Heat-bath dynamics of sequences of 5 letters with forbidden neighbours

Each site of an infinite chain holds one of a, b, c, d, e. There may be no string ae, be, cd, dc, dd, ea, eb or ee. All allowed configurations have equal weight. At rate 1 each site is redrawn given all the others. Bound the generator's gap Δ in equilibrium.

All bounds are rounded outwards (lower ones down, upper ones up). The percentage width comes from the printed bounds, as does the percentage after “at least”, which is rounded down.

Minus the generator is H = Σhᵢ, with projectors hᵢ = 1 − (conditional average over site i). In each context, with a dot for that site, the odds of a:b:c:d:e are
1:1:1:1:0 in a·a a·b b·a b·b
1:1:1:0:0 in a·c b·c c·a c·b
1:1:0:0:0 in a·d b·d d·a d·b
0:0:1:1:0 in a·e b·e e·a e·b e·e
1:1:1:0:1 in c·c
1:1:0:0:1 in c·d d·c d·d
Elsewhere its value is forced.
The moves connect all fillings of 3 or more sites, so only constants are invariant.

On 2 free sites (in parentheses) between fixed ones, the slowest blocks of H are
a(13 fillings, from aa)c (and 3 more with this spectrum): eigenvalues 0, 0.554, 0.847, 1 (×2), 1.15, …
a(10 fillings, from aa)d (and 3 more with this spectrum): characteristic polynomial x(x − 1)³(x − 2)⁴(6x² − 12x + 5), eigenvalues 0, (6 − √6)/6, 1 (×3), (6 + √6)/6, 2 (×4)
c(11 fillings, from aa)c: characteristic polynomial x(x − 1)²(x − 2)⁴(12x² − 23x + 9)(12x² − 25x + 11), eigenvalues 0, (23 − √97)/24, (25 − √97)/24, 1 (×2), (23 + √97)/24, …
c(aa,ab,ba,bb,ca,cb,ce)d (and 1 more with this spectrum): [[7,−3,−2,0,−2,0,0], [−3,7,0,−2,0,−2,0], [−2,0,7,−3,−2,0,0], [0,−2,−3,7,0,−2,0], [−2,0,−2,0,8,−2,−2], [0,−2,0,−2,−2,8,−2], [0,0,0,0,−2,−2,4]]/6, characteristic polynomial x(x − 1)²(x − 2)²(9x² − 18x + 7), eigenvalues 0, (3 − √2)/3, 1 (×2), (3 + √2)/3, 2 (×2)

A short certificate, checked exactly, is M = {h₁,h₂} + ΣᵢΣ_P aᵢ(P) Pᵢ ≥ 0, where h = ΣP, with one projector P for each context:
context | a₁, a₂ | 1 − Σa
a·a, a·b, b·a, b·b, c·c | 0.45, 0.44 | 0.11
a·c, b·c | 0.26, 0.63 | 0.11
a·d, b·d, d·d, e·e | 0.4, 0.49 | 0.11
a·e, b·e | 0.2, 0.69 | 0.11
c·a, c·b | 0.63, 0.26 | 0.11
c·d, d·a, d·b | 0.5, 0.39 | 0.11
d·c | 0.36, 0.53 | 0.11
e·a, e·b | 0.65, 0.24 | 0.11
The anticommutators have total weight 1 at distance 1, as in H², and farther terms commute and have products ≥ 0. So the translates of M add up to at most H² − 0.11H, and Δ ≥ 0.11.

The transfer matrix on a, b, c, d, e is [[1,1,1,1,0], [1,1,1,1,0], [1,1,1,0,1], [1,1,0,0,1], [0,0,1,1,0]]. From x(x⁴ − 3x³ − 4x² + 7x − 2) = 0 its top eigenvalue is 3.613, with eigenvector (1, 1, 0.9362, 0.6771, 0.4465). Unrounded, these give P(a) = 0.283, P(b) = 0.283, P(c) = 0.248, P(d) = 0.130, P(e) = 0.056.

Upper bounds. A test function Σₓe^(ikx)uₓ gives Δ ≤ f/S, its Dirichlet form over its variance, per site. Below, [w] is 1 where the string w occurs and 0 elsewhere. For u = [d] − [e] at k = π, f sums probability × rate × |change|² over one direction of each move that contributes: a(d→a)a 0.02167 × 1/4 × 1; a(d→a)b 0.02167 × 1/4 × 1; a(d→b)a 0.02167 × 1/4 × 1; a(d→b)b 0.02167 × 1/4 × 1; a(d→c)a 0.02167 × 1/4 × 1; a(d→c)b 0.02167 × 1/4 × 1; a(d→c)e 0.009676 × 1/2 × 1; b(d→a)a 0.02167 × 1/4 × 1; b(d→a)b 0.02167 × 1/4 × 1; b(d→b)a 0.02167 × 1/4 × 1; b(d→b)b 0.02167 × 1/4 × 1; b(d→c)a 0.02167 × 1/4 × 1; b(d→c)b 0.02167 × 1/4 × 1; b(d→c)e 0.009676 × 1/2 × 1; c(e→a)c 0.01899 × 1/4 × 1; c(e→a)d 0.01374 × 1/3 × 1; c(e→b)c 0.01899 × 1/4 × 1; c(e→b)d 0.01374 × 1/3 × 1; c(e→c)c 0.01899 × 1/4 × 1; d(e→a) 0.02367 × 1/3 × 1; d(e→b) 0.02367 × 1/3 × 1; e(d→c) 0.02367 × 1/2 × 1. S is the Fourier sum of the covariances at all distances, and both come from unrounded values. The best few distinct bounds from each length of string, with k the best multiple of π/2 or π/3 for each u:
u | mean | covariance at distance 0, 1, … | k | S | f | Δ ≤
[d] | 0.130 | 0.113, −0.0168, 0.0130 | π | 0.196 | 0.0865 | 0.442
[e] | 0.0564 | 0.0532, −0.00318, 0.00546 | π | 0.0788 | 0.0392 | 0.498
[c] − [e] | 0.192 | 0.268, −0.0335, 0.0298 | π | 0.4460 | 0.2036 | 0.457
[d] − [e] | 0.0733 | 0.181, −0.0527, 0.0331 | π | 0.4124 | 0.1257 | 0.305
[ce] | 0.0327 | 0.0317, −0.00107, 0.00144 | π | 0.0384 | 0.0352 | 0.917
[de] | 0.0237 | 0.0231, −0.000560, 0.00125 | π | 0.02895 | 0.02762 | 0.955
Optimizing u on 2, 3, 4 sites (12, 44, 159 parameters, 0.06 s) gives Δ ≤ 0.203, 0.201, 0.201 at k = π.

Lower bounds. Let εₘ be the least nonzero level of m consecutive terms with the worst fixed boundary. Terms more than 1 apart commute, so their products are ≥ 0, and ‖h‖ ≤ 1. Squaring the block and adding its translates, as Knabe did, then gives Δ ≥ (mεₘ − 1)/(m − 1). Gosset and Mozgunov's weights j(m + 1 − j) on the terms give (25/21)(ε₄ − 1/5) at m = 4. More flexibly, a semidefinite program makes Σᵢⱼhᵢhⱼ/(m − |i − j|) − γΣhᵢ/m + Y⊗1 − 1⊗Y ≥ 0 on the block, where Y acts on the excited states of m − 1 terms, within each class of strings that they connect. Over all translates Y cancels and only distant products are missing, so H² ≥ γH and Δ ≥ γ.
m | largest matrix | εₘ ≥ | that boundary | Knabe | Gosset–Mozgunov | unknowns in Y | γ | seconds
2 | 13 | 0.5285 | c…d | 0.057 | 0.057 | 60 | 0.120 | 0.07
3 | 49 | 0.3763 | d…e | 0.0644 | 0.105 | 1019 | 0.168 | 0.6
4 | 173 | 0.3155 | c…c | 0.0873 | 11/80 | – | not run | 0.1

What mattered at m = 3. Each version of that inequality is limited by a worst block state (uncertified), whose products at distance 0, 1, … add up to about the best γ, in units of its energy. With Y = 0 it has 25, 50, 25% of its energy on successive terms (averaged over degenerate states), whereas Y forces equal shares.
version | % of its energy in the leading contexts | products by distance | γ
Y = 0 | c·d: 14, d·c: 14, a·c: 13, b·c: 13, the rest: 46 | 1.0000, −0.9354, ≈0 | 0.0645
no products beyond distance 1 | c·c: 20, a·a: 11, a·b: 11, b·a: 11, the rest: 47 | 1.000, −0.848 | 0.151
full | c·c: 17, a·a: 13, a·b: 13, b·a: 13, the rest: 45 (100% in all before rounding) | 1.000, −0.834, 0.003 | 0.168

So 0.168 ≤ Δ ≤ 0.201, a width of 16% of the upper bound. The level ε₄ exceeds Δ by at least 56%.